He⁺ in a spherical cavity with a screening cloud: local-energy bounds

In atomic units, H = −½∇² − 2/r + 6 − 32r² acts in the 3D continuum region r < 0.25, with ψ = 0 at r = 0.25. The terms after the first two are the potential of a uniform cloud of charge −1 that fills the ball. Bound E, the lowest level with ℓ = 0, from both sides. Levels are counted within that sector.

Bounds, including intermediate ones, are rounded outwards (lower ones down, upper ones up). Gaps and shortfalls come from the printed numbers.

The terms 6 − 32r² are at least 4. Removing the wall at r = 0.25 lowers every level, to the Coulomb level n = 1, so E ≥ −2²/(2·1²) + 4 = 2.000. A share 0.16 of the kinetic energy holds −2/r above its level n = 1, −2/0.16. The other 0.84 sees the empty cavity, whose lowest level exceeds 78.95, so E ≥ 0.84·78.95 − 2/0.16 + 4 ≥ 57.81. The tangent 2/r ≤ (3/32)/r² + 32/3 turns the empty cavity's Bessel order 1/2 into 1/4. That function's first positive zero exceeds 2.78, so E ≥ 2.78²/0.125 − 32/3 + 4 ≥ 55.16.

Put r = 0.25x and write the radial function as f(x). On 0 < x < 1,
  Hf = [−8x f″ − 16f′ − (8 − 6x + 2x³)f]/x.
The boundary condition is f(1) = 0. If f > 0 inside, E lies between the extremes of the local energy e = Hf/f (Barta). For e to stay finite, f needs f′(0) = −½f(0) (the cusp) and f″(1) = −2f′(1).

Degree 3 allows:
  f = (1 − x)(6 + 3x − 4x²) = 6 − 3x − 7x² + 4x³,
  f′ = −3 − 14x + 12x²,
  f″ = −14 + 24x,
  x·Hf = 396x − 346x² − 86x³ + 30x⁴ + 14x⁵ − 8x⁶,
  e = (396 + 50x − 36x² − 6x³ + 8x⁴)/(6 + 3x − 4x²).
Expand both polynomials in x^j(1 − x)^(4 − j):
j | numerator | denominator | ratio
0 | 396 | 6 | 66.0
1 | 1634 | 27 | 60.5
2 | 2490 | 41 | 60.7
3 | 1656 | 25 | 66.2
4 | 412 | 5 | 82.4
The denominators are positive, so f has no other zero and e is a weighted mean of the ratios. Rows 1 and 4 prove 60.5 ≤ E ≤ 82.4.

Degree 7 does better:
  f = (1 − x)(452 + 226x − 287x² − 106x³ + 66x⁴ + 19x⁵ − 9x⁶) = 452 − 226x − 513x² + 181x³ + 172x⁴ − 47x⁵ − 28x⁶ + 9x⁷,
  f′ = −226 − 1026x + 543x² + 688x³ − 235x⁴ − 168x⁵ + 63x⁶,
  f″ = −1026 + 1086x + 2064x² − 940x³ − 840x⁴ + 378x⁵,
  x·Hf = 29144x − 14628x² − 32950x³ + 11442x⁴ + 11842x⁵ − 4452x⁶ − 584x⁷ + 148x⁸ + 56x⁹ − 18x¹⁰,
  e = (29144 + 14516x − 18434x² − 6992x³ + 4850x⁴ + 398x⁵ − 186x⁶ − 38x⁷ + 18x⁸)/(452 + 226x − 287x² − 106x³ + 66x⁴ + 19x⁵ − 9x⁶).
Expand both polynomials in x^j(1 − x)^(8 − j):
j | numerator | denominator | ratio
0 | 29144 | 452 | 64.4779
1 | 247668 | 3842 | 64.4633
2 | 899210 | 13951 | 64.4549
3 | 1819304 | 28230 | 64.4458
4 | 2241520 | 34781 | 64.4467
5 | 1721322 | 26705 | 64.4569
6 | 804546 | 12481 | 64.4617
7 | 209384 | 3249 | 64.4457
8 | 23276 | 361 | 64.4765
Rows 7 and 0, rounded outwards, prove 64.4456 ≤ E ≤ 64.4779.

The next level in the sector is Δ ≈ 232 higher. Polynomials fitted to flatten e about a numerical solution's energy, checked exactly, give:
degree | lower | upper | gap/Δ | seconds
5 | 64.19 | 64.72 | 0.0023 | 0.007
7 | 64.4525 | 64.4561 | 1.6e-5 | 0.01
9 | 64.4542909 | 64.4542944 | 1.5e-8 | 0.01

At E ≈ 64.45 the eigenfunction's series begins 1 − 0.5x − 1.13x² + 0.399x³ + 0.382x⁴ − 0.106x⁵, and f/452 begins 1 − 0.5x − 1.13x² + 0.400x³ + 0.381x⁴ − 0.104x⁵. The printed f of degree 7 has ⟨r⟩ ≈ 0.1214, against 0.1214 for the eigenfunction (both uncertified). Its bounds are 1.4e-4 Δ apart, while its mean energy agrees with E to 1e-8 Δ. The comparison bounds fall short of the best upper bound by 0.27 Δ (free atom), 0.029 Δ (shared kinetic energy) and 0.040 Δ (inverse-square tangent).

The sector's lowest level of H + g/r is concave in g, with slope ⟨1/r⟩. Local-energy bounds put it above 74.54 at g = 1, above 54.10 at g = −1 and below 64.46 at g = 0. The two chords give 10.08 ≤ ⟨1/r⟩ ≤ 10.36.